An angle-dependent inverse-square term in three dimensions

(a) In polar coordinates in three dimensions, let K = −∇² − 1/r + V(θ)/r² with V = 2 + (1/4) cos θ − cos²θ (ħ²/2m = 1). Decide whether K is bounded below, and if so enclose its lowest energy E₀.
(b) As in (a), with V = 2 + (1/2) cos θ − cos²θ.
(c) As in (a), with V = 2 + cos θ − cos²θ.

Bounds are rounded outwards (lower ones down, upper ones up). Gaps and percentages come from the rounded numbers as printed.

(a) Let Λ be the lowest level of the angular operator H = L² + V. The radial problem has Λ/r², so by Hardy's inequality K is bounded below if Λ > −1/4, and not if Λ < −1/4. The ground state of H has no node, so work among functions of θ alone. The angular Laplacian is Δψ = ψ″ + ψ′ cot θ, with weight sin θ. With c = cos θ ∈ [−1, 1], V = −c² + c/4 + 2.

For real W(θ), integrating ‖ψ′ + Wψ‖² by parts gives H = A†A + U, with A = d/dθ + W and U = V + div W − W², where div W = W′ + W cot θ. As A†A ≥ 0, Λ ≥ inf U, and a number lies under U if the difference can be written with no negative term. With W = (bc + a) sin θ, U = b²c⁴ + 2abc³ + (a² − b² + 3b − 1)c² + (−2ab + 2a + 1/4)c − a² − b + 2, and inf U is largest near a = −0.151 and b = 0.335. For W = (c/3 − 3/20) sin θ,
  div W = c² − 3c/10 − 1/3 and W² = −c⁴/9 + c³/10 + 319c²/3600 − c/10 + 9/400
  U = c⁴/9 − c³/10 − 319c²/3600 + c/20 + 1973/1200
  U − 323/200 = c⁴/9 − c³/10 − 319c²/3600 + c/20 + 7/240 = (1/9)(c² − 9c/20 − 1/2)² + 1/720 ≥ 0
so Λ ≥ 323/200 = 1.615.

Take ψ = 1 − c/6 + c²/6, so that ψ′ = (1/6 − c/3) sin θ. Averaging over the normalized measure, ⟨cⁿ⁺²⟩/⟨cⁿ⟩ = (n + 1)/(n + 3) and odd moments vanish, so ⟨c²⟩ = 1/3, ⟨c⁴⟩ = 1/5 and ⟨c⁶⟩ = 1/7. Then
  norm = ⟨c⁴/36 − c³/18 + 13c²/36 − c/3 + 1⟩ = 1/180 + 13/108 + 1 = 152/135
  kinetic = ⟨−c⁴/9 + c³/9 + c²/12 − c/9 + 1/36⟩ = −1/45 + 1/36 + 1/36 = 1/30
  potential = ⟨−c⁶/36 + c⁵/16 − 23c⁴/72 + 5c³/16 − 13c²/36 − 5c/12 + 2⟩ = −1/252 − 23/360 − 13/108 + 2 = 13697/7560
and Λ ≤ (1/30 + 13697/7560)/(152/135) = 13949/8512 < 1.638746.

So K is bounded below. Its Friedrichs extension has E₀ = −1/(1 + 2√(Λ + 1/4))², which increases with Λ: E₀ ≥ −1/(1 + 2√(373/200))² > −0.071826 and E₀ ≤ −1/(1 + 2√(16077/8512))² < −0.071162.

So −0.071826 ≤ E₀ ≤ −0.071162, a gap of 0.93% of the binding energy. Numerically (uncertified) E₀ ≈ −0.0711724. On the same scale the lower bound misses it by 0.92%, and the upper by 0.015%.

(b) With c = cos θ ∈ [−1, 1], V = −c² + c/2 + 2.

With W = (bc + a) sin θ, U = b²c⁴ + 2abc³ + (a² − b² + 3b − 1)c² + (−2ab + 2a + 1/2)c − a² − b + 2, and inf U is largest near a = −0.279 and b = 0.309. For W = (8c/25 − 7/25) sin θ,
  div W = 24c²/25 − 14c/25 − 8/25 and W² = −64c⁴/625 + 112c³/625 + 3c²/125 − 112c/625 + 49/625
  U = 64c⁴/625 − 112c³/625 − 8c²/125 + 149c/1250 + 1001/625
  U − 31/20 = (c + 1/2)²[(1 − c)(112/625 − 64c/625) + 8/625] + (9/2500 − 3c/1250) ≥ 0
so Λ ≥ 31/20 = 1.55.

Take ψ = 1 − c/3 + c²/6, so that ψ′ = (1/3 − c/3) sin θ. Averaging over the normalized measure, ⟨cⁿ⁺²⟩/⟨cⁿ⟩ = (n + 1)/(n + 3) and odd moments vanish, so ⟨c²⟩ = 1/3, ⟨c⁴⟩ = 1/5 and ⟨c⁶⟩ = 1/7. Then
  norm = ⟨c⁴/36 − c³/9 + 4c²/9 − 2c/3 + 1⟩ = 1/180 + 4/27 + 1 = 623/540
  kinetic = ⟨−c⁴/9 + 2c³/9 − 2c/9 + 1/9⟩ = −1/45 + 1/9 = 4/45
  potential = ⟨−c⁶/36 + c⁵/8 − 4c⁴/9 + 2c³/3 − 4c²/9 − 5c/6 + 2⟩ = −1/252 − 4/45 − 4/27 + 2 = 6649/3780
and Λ ≤ (4/45 + 6649/3780)/(623/540) = 6985/4361 < 1.60170.

So K is bounded below. Its Friedrichs extension has E₀ = −1/(1 + 2√(Λ + 1/4))², which increases with Λ: E₀ ≥ −1/(1 + 2√(9/5))² = −1/(1 + 6√5/5)² > −0.07372 and E₀ ≤ −1/(1 + 2√(32301/17444))² < −0.07220.

So −0.07372 ≤ E₀ ≤ −0.07220, a gap of 2.1% of the binding energy. Numerically (uncertified) E₀ ≈ −0.072242. On the same scale the lower bound misses it by 2.0%, and the upper by 0.058%.

(c) With c = cos θ ∈ [−1, 1], V = −c² + c + 2.

With W = (bc + a) sin θ, U = b²c⁴ + 2abc³ + (a² − b² + 3b − 1)c² + (−2ab + 2a + 1)c − a² − b + 2, and inf U is largest near a = −0.523 and b = 0.227. For W = (7c/30 − 8/15) sin θ,
  div W = 7c²/10 − 16c/15 − 7/30 and W² = −49c⁴/900 + 56c³/225 − 23c²/100 − 56c/225 + 64/225
  U = 49c⁴/900 − 56c³/225 − 7c²/100 + 41c/225 + 667/450
  U − 7/5 = (1 − c)[(c + 1/2)²(19621/93600 − 49c/900) + (49/1248)(c + 61/70)²] ≥ 0
so Λ ≥ 7/5 = 1.4.

Take ψ = 1 − 5c/8 + c²/4, so that ψ′ = (5/8 − c/2) sin θ. Averaging over the normalized measure, ⟨cⁿ⁺²⟩/⟨cⁿ⟩ = (n + 1)/(n + 3) and odd moments vanish, so ⟨c²⟩ = 1/3, ⟨c⁴⟩ = 1/5 and ⟨c⁶⟩ = 1/7. Then
  norm = ⟨c⁴/16 − 5c³/16 + 57c²/64 − 5c/4 + 1⟩ = 1/80 + 19/64 + 1 = 419/320
  kinetic = ⟨−c⁴/4 + 5c³/8 − 9c²/64 − 5c/8 + 25/64⟩ = −1/20 − 3/64 + 25/64 = 47/160
  potential = ⟨−c⁶/16 + 3c⁵/8 − 69c⁴/64 + 97c³/64 − 15c²/32 − 3c/2 + 2⟩ = −1/112 − 69/320 − 5/32 + 2 = 3627/2240
and Λ ≤ (47/160 + 3627/2240)/(419/320) = 4285/2933 < 1.46097.

So K is bounded below. Its Friedrichs extension has E₀ = −1/(1 + 2√(Λ + 1/4))², which increases with Λ: E₀ ≥ −1/(1 + 2√(33/20))² = −1/(1 + √165/5)² > −0.07851 and E₀ ≤ −1/(1 + 2√(20073/11732))² < −0.07647.

So −0.07851 ≤ E₀ ≤ −0.07647, a gap of 2.7% of the binding energy. Numerically (uncertified) E₀ ≈ −0.076541. On the same scale the lower bound misses it by 2.6%, and the upper by 0.093%.